Effective mass along ∇z from the ground state's density, in an orthorhombic lattice with space group Pcc2

In the infinite continuum, H = −∇² + (∇²√ρ)/√ρ has ground state √ρ, where

ρ = 1 − 0.25 C₁ + 0.15 C₂ + 0.35 C₃ + 0.5 C₄
C₁ = cos x
C₂ = cos y
C₃ = sin x sin y sin z
C₄ = sin 2x sin y cos z

The coordinates are the phases of the reciprocal basis vectors, in which ∇² = ∂x² + 1.5∂y² + 2∂z². For small k along ∇z the lowest band is φ|k|². Bound φ = m/m*, which is also a mean-field condensate's superfluid fraction at this density.

Bounds and percentage ranges are rounded outwards (lower limits down, upper ones up). Percentages come from the printed numbers.

For periodic u, the state √ρ exp(iκ(z + u)) has energy κ²J, where J = ⟨ρ|∇(z + u)|²⟩ is a mean over the cell. The best u is exact to order κ², so φ = min J/2. Subdividing the cell proves 0.24 ≤ ρ ≤ 1.76, so φ ≥ 0.24. By Cauchy–Schwarz, any conserved current also gives a lower bound. A uniform one gives φ ≥ 1/⟨1/ρ⟩ ≥ 0.89, and straight streamlines (Leggett) the mean of each line's harmonic mean, φ ≥ 0.94. At fixed z, ρ averages to 1, so no u(z) improves on φ ≤ 1.

Any u has a residual r = ∇·ρ∇(z + u), and correcting it would lower J by exactly ⟨r (−∇·ρ∇)⁻¹ r⟩. Replacing ρ there by its extremes puts the minimum between J − R/0.24 and J − R/1.76, where R = ⟨r (−∇²)⁻¹ r⟩. These 21 waves are needed, with −∇²f = tf:

wave | t | mean square
f₁ = sin x sin y cos z | 4.5 | 1/8
f₂ = sin 2x sin y sin z | 7.5 | 1/8
f₃ = cos x | 1 | 1/2
f₄ = sin x sin y sin z | 4.5 | 1/8
f₅ = cos x cos 2y | 7 | 1/4
f₆ = sin 2x sin y cos z | 7.5 | 1/8
f₇ = sin 2z | 8 | 1/2
f₈ = cos 3x | 9 | 1/2
f₉ = sin x sin 2y cos z | 9 | 1/8
f₁₀ = cos x cos 2z | 9 | 1/4
f₁₁ = sin 2x sin 2y sin z | 12 | 1/8
f₁₂ = cos 2x sin 2z | 12 | 1/4
f₁₃ = sin 3x sin y sin z | 12.5 | 1/8
f₁₄ = cos 2y sin 2z | 14 | 1/4
f₁₅ = cos 3x cos 2y | 15 | 1/4
f₁₆ = cos x cos 2y cos 2z | 15 | 1/8
f₁₇ = cos 3x cos 2z | 17 | 1/4
f₁₈ = cos 2x cos 2y sin 2z | 18 | 1/8
f₁₉ = cos 3x cos 2y cos 2z | 23 | 1/8
f₂₀ = cos 4x sin 2z | 24 | 1/4
f₂₁ = cos 4x cos 2y sin 2z | 30 | 1/8

∇z·∇C₁ = 0, ∇z·∇C₂ = 0, ∇z·∇C₃ = 2 f₁ and ∇z·∇C₄ = −2 f₂. So u = 0 has r = 0.7 f₁ − f₂ and R = 0.7²×(1/8)/4.5 + 1²×(1/8)/7.5 ≈ 0.030278, giving 0.936 ≤ φ ≤ 0.992, which gains nothing from below. Next vary u in f₁ and f₂.

−∇·(C₁∇f₁) = (11/4) f₆
−∇·(C₂∇f₁) = 3 f₉
−∇·(C₃∇f₁) = (1/2) f₇ − (3/4) f₁₂ − (7/8) f₁₄ + (9/8) f₁₈
−∇·(C₄∇f₁) = −(1/8) f₃ − (1/4) f₅ − (3/8) f₈ + (3/8) f₁₀ + (3/4) f₁₅ − (3/4) f₁₆ − (7/8) f₁₇ + (5/4) f₁₉
−∇·(C₁∇f₂) = (11/4) f₄ + (19/4) f₁₃
−∇·(C₂∇f₂) = (9/2) f₁₁
−∇·(C₃∇f₂) = (1/4) f₃ − (5/8) f₅ − (3/4) f₈ − (3/4) f₁₀ + (9/8) f₁₅ + (9/8) f₁₆ + (5/4) f₁₇ − (13/8) f₁₉
−∇·(C₄∇f₂) = (1/2) f₇ − (7/8) f₁₄ − (3/2) f₂₀ + (15/8) f₂₁

With coefficients c₁ and c₂, J = 2 − 0.175 c₁ + 0.25 c₂ + 0.5625 c₁² + 0.9375 c₂². Near its minimum, u = 0.16 f₁ − 0.13 f₂ has J ≈ 1.96974 and
r = −0.02 f₁ − 0.025 f₂ + 0.021375 f₃ − 0.089375 f₄ − 0.0084375 f₅ + 0.11 f₆ + 0.0045 f₇ − 0.004125 f₈ − 0.072 f₉ − 0.064125 f₁₀ + 0.08775 f₁₁ + 0.042 f₁₂ − 0.154375 f₁₃ − 0.007875 f₁₄ − 0.0088125 f₁₅ + 0.1111875 f₁₆ + 0.126875 f₁₇ − 0.063 f₁₈ − 0.1739375 f₁₉ − 0.0975 f₂₀ + 0.121875 f₂₁.
Then R ≈ 0.00191 (its largest parts being 12% from f₁₃, 12% from f₁₇ and 12% from f₃), so 0.9808 ≤ φ ≤ 0.9844. The best u has the symmetry of ∇z·∇ρ, and all such waves up to a cutoff give:

symmetrized waves in u | J/2 ≤ | φ ≥ | φ ≤ | width/(1 − φ) | time
11 with t ≤ 7.5 | 0.9846 | 0.9817 | 0.9842 | 15% | 1 ms
28 with t ≤ 12 | 0.9844 | 0.9821 | 0.9841 | 12% | 2 ms
64 with t ≤ 22.5 | 0.98399 | 0.98313 | 0.98387 | 4.5% | 2 ms
143 with t ≤ 37.5 | 0.983756 | 0.983687 | 0.983747 | 0.37% | 3 ms
317 with t ≤ 64.5 | 0.9837364 | 0.9837298 | 0.9837355 | 0.035% | 8 ms

So 1.0165334 ≤ m*/m ≤ 1.0165393. Second order in ρ − 1 gives 1 − 0.030278/2, which is provably too high, by 6.9% to 7.0% of 1 − φ. Along ∇x, φ lies in [0.9444, 0.9445], so that direction is heavier. Along ∇y, φ lies in [0.9760, 0.9761], so that direction is heavier.

Changing the modulation gives:

ρ | second order | certified φ
1 − 0.125 C₁ + 0.075 C₂ + 0.175 C₃ + 0.25 C₄ | 0.9962 | [0.9961, 0.9962]
1 + 0.15 C₂ + 0.35 C₃ + 0.5 C₄ | 0.9849 | [0.9841, 0.9842]
1 − 0.25 C₁ + 0.35 C₃ + 0.5 C₄ | 0.9849 | [0.9838, 0.9839]
1 − 0.25 C₁ + 0.15 C₂ + 0.5 C₄ | 0.9917 | [0.9911, 0.9912]
1 − 0.25 C₁ + 0.15 C₂ + 0.35 C₃ | 0.9932 | [0.9929, 0.9930]